Adsorbed layer on the centred rectangular lattice, with V₁, V₂ and W

The infinite centred rectangular lattice consists of the integer points (x, y) with x + y even, with metric R² = x² + 2y². Each site has an occupation n = 0 or 1, and H = Σ V nᵢnⱼ + Σ W nᵢnⱼnₖ, counting each pair once, with couplings labelled by symmetry class. The particles model adatoms on the long-bridge sites of a bcc(110) face, ignoring any lower symmetry of the substrate. W acts on every image of the triangle (0,0), (2,0), (1,1) (2 per site).

class | R² | example | pairs per site
1 | 3 | (0,0) to (1,1) | 2
2 | 4 | (0,0) to (2,0) | 1

Bound the least energy per site E₀ at each coverage θ from 0 to 1, for (V₁, V₂, W) = (10, 5, 1), (3, 3, −1), (6, −5, 3), (10, 4, −3) and (10, −5, −3).

With spatial averages θ = ⟨n⟩, P = ⟨nᵢnⱼ⟩ and T = ⟨nᵢnⱼnₖ⟩, the energy per site is E = 2V₁P₁ + V₂P₂ + 2WT. An inequality that holds in every state of a small cluster can be averaged over all the cluster's symmetry images. That makes it a linear constraint on these moments in any configuration, periodic or not. Below, a, b, c, … are the values on a cluster's sites, in order, and brackets give the classes of their pairs. Coexisting domains of two structures attain the chord between their points (θ, E). Kanamori's method proves a chord to be E₀ by writing E minus the chord as a sum of nonnegative terms.

For (10, 5, 1), E = 20P₁ + 5P₂ + 2T. A search of periodic cells suggests these structures, with moments (θ, P₁, P₂, T):
I: the empty lattice; (0, 0, 0, 0); E = 0
II: particles only where x ≡ 0 mod 3 (3-site cell); (1/3, 0, 0, 0); E = 0
III: particles only where x ≡ 0 mod 2 (2-site cell); (1/2, 0, 1/2, 0); E = 5/2
IV: vacancies only where x ≡ 0 mod 3 (3-site cell); (2/3, 1/3, 1/3, 0); E = 25/3
V: the full lattice; (1, 1, 1, 1); E = 27

Chord I–II is exact, as E = 20P₁ + 5P₂ + 2T ≥ 0.
On the triangle a (0,0), b (2,0), c (1,1) [ac, bc in class 1; ab in 2], the integer N = a+b+c has ⟨N⟩ = 3θ and ⟨N²⟩ = 3θ + 4P₁ + 2P₂, so (N−1)(N−2) ≥ 0 gives L₁ = 1 − 3θ + 2P₁ + P₂ ≥ 0.
Chord II–III is exact, as E − (15θ − 5) = 5L₁ + 10P₁ + 2T ≥ 0.
On (0,0), (1,1) [in class 1], L₂ = ⟨(1−a)(1−b)⟩ = 1 − 2θ + P₁ ≥ 0.
Chord III–IV is exact, as E − (35θ − 15) = 5L₁ + 10L₂ + 2T ≥ 0.
On (0,0), (2,0) [in class 2], L₃ = ⟨(1−a)(1−b)⟩ = 1 − 2θ + P₂ ≥ 0.
On the triangle a (0,0), b (2,0), c (1,1) [ac, bc in 1; ab in 2; abc in T], ⟨a(1−b)(1−c) + b(1−a)(1−c)⟩ = 2θ − 2P₁ − 2P₂ + 2T, so L₄ = θ − P₁ − P₂ + T ≥ 0.
Chord IV–V is exact, as E − (56θ − 29) = 22L₂ + 7L₃ + 2L₄ ≥ 0.

So at chemical potential μ the ground state has θ = 1/3 for 0 < μ < 15, θ = 1/2 for 15 < μ < 35 and θ = 2/3 for 35 < μ < 56. A linear program at fixed θ also bounds E₀, starting from the range that the one-site moment leaves each term alone (Fréchet's inequalities). The table gives its bound at the θ of II, III and IV as larger clusters are admitted, and the worst gap there, relative to the 4 by which III beats a random arrangement with the same θ, which has E = 13/2.

θ | 1/3 | 1/2 | 2/3 | gap
each term alone (Fréchet) | 0 | 0 | 25/3 | 63%
plus L on ≤ 3 sites | 0 | 5/2 | 25/3 | 0

For (3, 3, −1), E = 6P₁ + 3P₂ − 2T. The candidates are:
I: θ = 0, E = 0
II: θ = 1/3, E = 0
IV: θ = 2/3, E = 3
V: θ = 1, E = 7

On (0,0), (2,0), (1,1) [ac, bc in class 1; abc in T], ⟨ac(1−b) + bc(1−a)⟩ = 2P₁ − 2T, so L₅ = P₁ − T ≥ 0.
Chord I–II is exact, as E = 2L₅ + 4P₁ + 3P₂ ≥ 0.
On the sites of L₄, L₆ = ⟨(1−a)(1−b)(1−c)⟩ = 1 − 3θ + 2P₁ + P₂ − T ≥ 0.
Chord II–IV is exact, as E − (9θ − 3) = L₁ + 2L₆ ≥ 0.
Chord IV–V is exact, as E − (12θ − 5) = 2L₂ + L₃ + 2L₆ ≥ 0.
So θ = 1/3 for 0 < μ < 9 and θ = 2/3 for 9 < μ < 12.

For (6, −5, 3), E = 12P₁ − 5P₂ + 6T. The candidates are:
I: θ = 0, E = 0
III: θ = 1/2, E = −5/2
IV: θ = 2/3, E = 7/3
V: θ = 1, E = 13

Chord I–III is exact, as E + 5θ = 5L₄ + 17P₁ + T ≥ 0.
Chord III–IV is exact, as E − (29θ − 17) = 17L₂ + 5L₄ + T ≥ 0.
Chord IV–V is exact, as E − (32θ − 19) = 18L₂ + L₃ + 6L₄ ≥ 0.
So θ = 1/2 for −5 < μ < 29 and θ = 2/3 for 29 < μ < 32.

For (10, 4, −3), E = 20P₁ + 4P₂ − 6T. The candidates are:
I: θ = 0, E = 0
II: θ = 1/3, E = 0
III: θ = 1/2, E = 2
V: θ = 1, E = 18

Chord I–II is exact, as E = 6L₅ + 14P₁ + 4P₂ ≥ 0.
Chord II–III is exact, as E − (12θ − 4) = 4L₁ + 6L₅ + 6P₁ ≥ 0.
Chord III–V is exact, as E − (32θ − 14) = 10L₂ + 2L₅ + 4L₆ ≥ 0.
So θ = 1/3 for 0 < μ < 12 and θ = 1/2 for 12 < μ < 32.

For (10, −5, −3), E = 20P₁ − 5P₂ − 6T. The candidates are:
I: θ = 0, E = 0
III: θ = 1/2, E = −5/2
V: θ = 1, E = 9

Chord I–III is exact, as E + 5θ = 5L₄ + 11L₅ + 14P₁ ≥ 0.
Chord III–V is exact, as E − (23θ − 14) = 14L₂ + 5L₄ + 11L₅ ≥ 0.
So θ = 1/2 for −5 < μ < 23.

The searches whose results were kept took 0.4 s.